Ising model on the triangular bilayer, with J₁, J₁′ and Y

The infinite triangular bilayer consists of the integer points (x, y, z) with z = 0 or 1, with metric R² = x² + xy + y² + z². Each site has a spin σ = ±1, and H = Σ J σᵢσⱼ + Σ Y σᵢσⱼσₖσₗ, counting each pair once, with couplings labelled by symmetry class. Y acts on every image of the tetrahedron (0,0,0), (1,0,0), (0,1,0), (0,0,1) (6 per site).

class | R² | example | pairs per site
1 | 1 | (0,0,0) to (1,0,0), Δz = 0 | 3
1′ | 1 | (0,0,0) to (0,0,1), Δz = ±1 | 1/2

Bound the ground-state energy per site, E₀, for (J₁, J₁′, Y) = (3, −1, 1), (4, −1, −1), (2, 2, 1) and (4, 1, −1).

With spatial averages C = ⟨σᵢσⱼ⟩ and U = ⟨σᵢσⱼσₖσₗ⟩, the energy per site is E = 3J₁C₁ + (1/2)J₁′C₁′ + 6YU. An inequality that holds in every state of a small cluster can be averaged over all the cluster's symmetry images. That makes it a linear constraint on these moments in any configuration, periodic or not. Below, a, b, c, … are the values on a cluster's sites, in order, and brackets give the classes of their pairs. Each step adds a constraint that the last optimum violates, and minimizes E again. The steps were picked from a wider search, with the final certificate known.

For (3, −1, 1), E = 9C₁ − (1/2)C₁′ + 6U. Term by term, E ≥ −31/2 at the moments (C₁, C₁′, U) = (−1, 1, −1).
On the equilateral triangle a (0,0,0), b (1,0,0), c (0,1,0) [all pairs in class 1], ⟨(a+b+c)²⟩ = 3 + 6C₁ ≥ 1, as the sum is odd, so L₁ = 1 + 3C₁ ≥ 0. It was −2 at the last optimum; now linear programming gives E ≥ −19/2 at (−1/3, 1, −1).
On the tetrahedron a (0,0,0), b (1,0,0), c (0,1,0), d (0,0,1), add these lines, whose means follow the arrows:
  −bc → −C₁
  −ad → −C₁′
  abcd → U
Over 2⁴ states the least sum is −1, so L₂ = 1 − C₁ − C₁′ + U ≥ 0. It was −2/3; now E ≥ −55/6 at (−1/3, 1/3, −1).
On a (0,0,0), b (1,0,0), c (0,1,0), d (0,0,1), e (1,0,1), add:
  de → C₁
  abcd + abce → 2U
Over 2⁵ states the least sum is −1, so L₃ = 1 + C₁ + 2U ≥ 0. It was −4/3; now E ≥ −11/2 at (−1/3, 1, −1/3).
The certificate is E + 11/2 = 2L₁ + 3L₃ + (1/2)(1 − C₁′), in which no term is negative. From above, a search of periodic cells suggests σ = −1 only where y ≡ 0 mod 2 (4-site cell). Per cell 8 of 12 and 0 of 2 pairs are antiparallel, which matches the optimum, so E₀ = −11/2.
Relative to the ordering energy (a uniformly random configuration’s energy minus this one’s), 11/2, the gap went 182%, 73%, 67%, 0, and dropping one constraint reopens it to 73% (L₁) or 67% (L₃). For general couplings the multipliers are J₁ − Y on L₁, 3Y on L₃ and −J₁′/2 on (1 − C₁′). Varying Y alone, the proof holds for 0 ≤ Y ≤ 3.

For (4, −1, −1), E = 12C₁ − (1/2)C₁′ − 6U. With L₁ to L₃, E ≥ −21/2 at (−1/3, 1, 1).
On the sites of L₂, add:
  bc → C₁
  −ad → −C₁′
  −abcd → −U
Over 2⁴ states the least sum is −1, so L₄ = 1 + C₁ − C₁′ − U ≥ 0. It was −4/3; now E ≥ −59/6 at (−1/3, −1/3, 1).
On the sites of L₃, add:
  de → C₁
  −(abcd + abce) → −2U
Over 2⁵ states the least sum is −1, so L₅ = 1 + C₁ − 2U ≥ 0. It was −4/3; now E ≥ −37/6 at (−1/3, 1/3, 1/3).
The certificate is E + 37/6 = (35/12)L₁ + (1/2)L₄ + (11/4)L₅. Take σ = −1 only at (0,0,0), (0,0,1), (1,0,1), with periods (1,1,0), (−1,2,0) (6-site cell). Per cell 12 of 18 and 1 of 3 pairs are antiparallel, which matches the optimum, so E₀ = −37/6.
Relative to the ordering energy, 37/6, the gap went 70%, 59%, 0, and dropping one constraint reopens it to 95% (L₁), 5.4% (L₄) or 59% (L₅). For general couplings the multipliers are (12J₁ + J₁′ + 12Y)/12 on L₁, −J₁′/2 on L₄ and (J₁′ − 12Y)/4 on L₅. Varying Y alone, the proof holds for −47/12 ≤ Y ≤ −1/12. Below −47/12 the structure is beaten by σ = +1 everywhere, with moments (1, 1, 1). Above −1/12 it is beaten by σ = −1 only where y ≡ 0 mod 2 (4-site cell), with moments (−1/3, 1, −1/3).

For (2, 2, 1), E = 6C₁ + C₁′ + 6U. With L₁ to L₅, E ≥ −5 at (−1/3, −1, −1/3).
On the sites of L₂, add:
  bc → C₁
  ad → C₁′
  abcd → U
Over 2⁴ states the least sum is −1, so L₆ = 1 + C₁ + C₁′ + U ≥ 0. It was −2/3; now E ≥ −13/3 at (−1/3, −1/3, −1/3).
The certificate is E + 13/3 = (5/6)L₁ + (5/2)L₃ + L₆. Take σ = −1 only where x − y + z ≡ 0 mod 3 (6-site cell). Per cell 12 of 18 and 2 of 3 pairs are antiparallel, which matches the optimum, so E₀ = −13/3.
Relative to the ordering energy, 13/3, the gap went 15%, 0, and dropping one constraint reopens it to 38% (L₁), 77% (L₃) or 15% (L₆). The simpler choice of σ = −1 only where y ≡ 0 mod 2 (4-site cell) has moments (−1/3, 1, −1/3), so the certificate's nonzero term is L₆ = 4/3, and it lies 4/3 above the lower bound.

For (4, 1, −1), E = 12C₁ + (1/2)C₁′ − 6U. With L₁ to L₆, E ≥ −13/2 at (−1/3, −1, 1/3).
The certificate is E + 13/2 = 3L₁ + 3L₅ + (1/2)(1 + C₁′). Take σ = −1 only where y + z ≡ 0 mod 2 (4-site cell). Per cell 8 of 12 and 2 of 2 pairs are antiparallel, which matches the optimum, so E₀ = −13/2.
Relative to the ordering energy, 13/2, dropping one constraint reopens the gap to 85% (L₁) or 62% (L₅). As U = 1/3 + (1/6)L₁ − (1/2)L₅, any configuration within ε of E₀ has 1/3 − (1/6)ε ≤ U ≤ 1/3 + (1/18)ε.

The searches whose results were kept took 0.5 s.